25 free fermions in a floor plan of twelve rectangles

· · A B ·
· C D E ·
F G H I J
K L · · ·

The lettered columns are 2, 3, 1, 2 and 3 wide, and the rows, from the top, 2, 1, 2 and 2 high. Spinless fermions fill the lowest 25 levels λₙ of the continuum −∇² in their union, which has hard walls. Bound each level and the total energy. How sharp is Yang's inequality?

Bounds are rounded outwards (lower ones down, upper ones up). Gaps and percentages come from the printed bounds.

With area 44, the Li–Yau bound on the sum is 2π×25²/44 ≥ 89.24. Cutting the region into rectangles, and freeing each side that isn't entirely wall, lowers every level. A rectangle's levels are π² times the sum of (half-waves/length)² along x and y:

piece | size | hard on | levels/π²
AB | 3×2 | left, right, top | (1/3)² + (1/4)² = 25/144; (2/3)² + (1/4)² = 73/144; (1/3)² + (3/4)² = 97/144; too high: (2/3)² + (3/4)² = 145/144
CGL | 3×5 | bottom, top | 0 + (1/5)² = 1/25; (1/3)² + (1/5)² = 34/225; 0 + (2/5)² = 4/25; (1/3)² + (2/5)² = 61/225; 0 + (3/5)² = 9/25; (1/3)² + (3/5)² = 106/225; (2/3)² + (1/5)² = 109/225; (2/3)² + (2/5)² = 136/225; 0 + (4/5)² = 16/25; too high: (1/3)² + (4/5)² = 169/225
DEHI | 3×3 | bottom | 0 + (1/6)² = 1/36; (1/3)² + (1/6)² = 5/36; 0 + (1/2)² = 1/4; (1/3)² + (1/2)² = 13/36; (2/3)² + (1/6)² = 17/36; 0 + (5/6)² = 25/36; (2/3)² + (1/2)² = 25/36; too high: (1/3)² + (5/6)² = 29/36
FK | 2×4 | left, bottom, top | (1/4)² + (1/4)² = 1/8; (1/4)² + (1/2)² = 5/16; (1/4)² + (3/4)² = 5/8; (3/4)² + (1/4)² = 5/8; too high: (3/4)² + (1/2)² = 13/16
J | 3×2 | right, bottom, top | (1/6)² + (1/2)² = 5/18; (1/2)² + (1/2)² = 1/2; too high: (5/6)² + (1/2)² = 17/18

Hard partitions raise every level:

piece | size | levels/π²
ABDEHI | 3×5 | (1/3)² + (1/5)² = 34/225; (1/3)² + (2/5)² = 61/225; (1/3)² + (3/5)² = 106/225; (2/3)² + (1/5)² = 109/225; (2/3)² + (2/5)² = 136/225; (1/3)² + (4/5)² = 169/225; (2/3)² + (3/5)² = 181/225; 1 + (1/5)² = 26/25; (2/3)² + (4/5)² = 244/225; (1/3)² + 1 = 10/9; too high: 1 + (2/5)² = 29/25
C | 3×1 | (1/3)² + 1 = 10/9; too high: (2/3)² + 1 = 13/9
FGKL | 5×4 | (1/5)² + (1/4)² = 41/400; (2/5)² + (1/4)² = 89/400; (1/5)² + (1/2)² = 29/100; (2/5)² + (1/2)² = 41/100; (3/5)² + (1/4)² = 169/400; (1/5)² + (3/4)² = 241/400; (3/5)² + (1/2)² = 61/100; (4/5)² + (1/4)² = 281/400; (2/5)² + (3/4)² = 289/400; (4/5)² + (1/2)² = 89/100; (3/5)² + (3/4)² = 369/400; (1/5)² + 1 = 26/25; 1 + (1/4)² = 17/16; too high: (2/5)² + 1 = 29/25
J | 3×2 | (1/3)² + (1/2)² = 13/36; (2/3)² + (1/2)² = 25/36; (1/3)² + 1 = 10/9; too high: 1 + (1/2)² = 5/4

Crouzeix–Raviart levels μₙ on triangles of diameter at most h give 1/λₙ ≤ 1/μₙ + (0.1893h)² (Liu). This proves λ₂₇ ≥ 10, which lets the Lehmann–Goerisch method turn 26 piecewise polynomial Ritz functions into lower bounds. Level by level, there are four lower bounds and two upper ones:

n | ≥ cut | ≥ enclosing 11×7 box | ≥ Liu | ≥ Lehmann | ≤ Ritz | ≤ partitioned
1 | 0.274 | 0.282 | 0.781 | 0.7862 | 0.7863 | 1.012
2 | 0.394 | 0.527 | 1.128 | 1.1356 | 1.1357 | 1.492
3 | 1.233 | 0.887 | 1.750 | 1.7585 | 1.7586 | 2.196
4 | 1.370 | 0.935 | 2.349 | 2.3639 | 2.3640 | 2.676
5 | 1.491 | 1.131 | 2.355 | 2.3707 | 2.3708 | 2.863
6 | 1.579 | 1.506 | 2.672 | 2.6943 | 2.6944 | 3.565
7 | 1.713 | 1.539 | 3.254 | 3.2770 | 3.2771 | 4.047
8 | 2.467 | 1.894 | 3.644 | 3.6749 | 3.6750 | 4.170
9 | 2.675 | 2.110 | 3.874 | 3.9155 | 3.9156 | 4.650
10 | 2.741 | 2.139 | 4.312 | 4.3498 | 4.3499 | 4.782
11 | 3.084 | 2.240 | 4.490 | 4.5320 | 4.5321 | 5.947
12 | 3.553 | 2.546 | 4.791 | 4.8499 | 4.8500 | 5.966
13 | 3.564 | 2.844 | 5.045 | 5.0994 | 5.0995 | 6.021
14 | 4.649 | 3.117 | 5.737 | 5.8140 | 5.8142 | 6.854
15 | 4.660 | 3.137 | 5.990 | 6.0594 | 6.0595 | 6.934
16 | 4.781 | 3.304 | 6.480 | 6.5679 | 6.5681 | 7.131
17 | 4.934 | 3.548 | 6.553 | 6.6416 | 6.6417 | 7.414
18 | 5.003 | 3.742 | 7.111 | 7.2219 | 7.2220 | 7.940
19 | 5.965 | 3.851 | 7.198 | 7.3051 | 7.3053 | 8.784
20 | 6.168 | 3.956 | 7.415 | 7.5337 | 7.5340 | 9.105
21 | 6.168 | 4.198 | 7.604 | 7.7174 | 7.7178 | 10.265
22 | 6.316 | 4.527 | 8.569 | 8.7236 | 8.7245 | 10.265
23 | 6.648 | 4.749 | 8.790 | 8.9480 | 8.9490 | 10.487
24 | 6.853 | 4.802 | 9.297 | 9.4961 | 9.4984 | 10.704
25 | 6.853 | 5.117 | 9.466 | 9.6425 | 9.6467 | 10.967

Below, bracketing sums the cut and partitioned columns, and the finer Liu row and the last row sum theirs. The other rows are separate runs. Rows with a polynomial degree use Lehmann–Goerisch and Ritz, on meshes that are plain or graded towards the re-entrant corners. Liu's totals are compared with the last upper bound.

method | size | total ≥ | total ≤ | gap/upper | time
bracketing | 5 and 4 pieces | 95 | 157 | 39% | –
Liu, h = 0.79 | 616 edges | 109.5 | – | 17% | 0.1 s
Liu, h = 0.20 | 10240 edges | 130.6 | – | 1.4% | 3.0 s
degree 2 | 185 functions | no bound, as Ritz value 26 is 10.74 | 139.3 | – | 20 ms
degree 3 | 439 functions | no bound, as Ritz value 26 is 10.06 | 133.1 | – | 40 ms
degree 3, graded | 847 functions | no bound, as Ritz value 26 is 10.04 | 132.9 | – | 60 ms
degree 5, graded | 3591 functions | 132.478 | 132.491 | 0.0098% | 0.5 s

In the plane, Yang's second inequality limits each level to three times the mean of those before it. For n = 2 to 25, the Ritz values make that at most 2.36, 2.89, 3.69, 4.54, 5.05, 5.56, 6.17, 6.78, 7.33, 7.90, 8.42, 8.93, 9.42, 10.0, 10.6, 11.2, 11.7, 12.2, 12.7, 13.2, 13.7, 14.3, 14.8, 15.4. It comes closest at n = 24, where Lehmann's bound is 64% of the limit.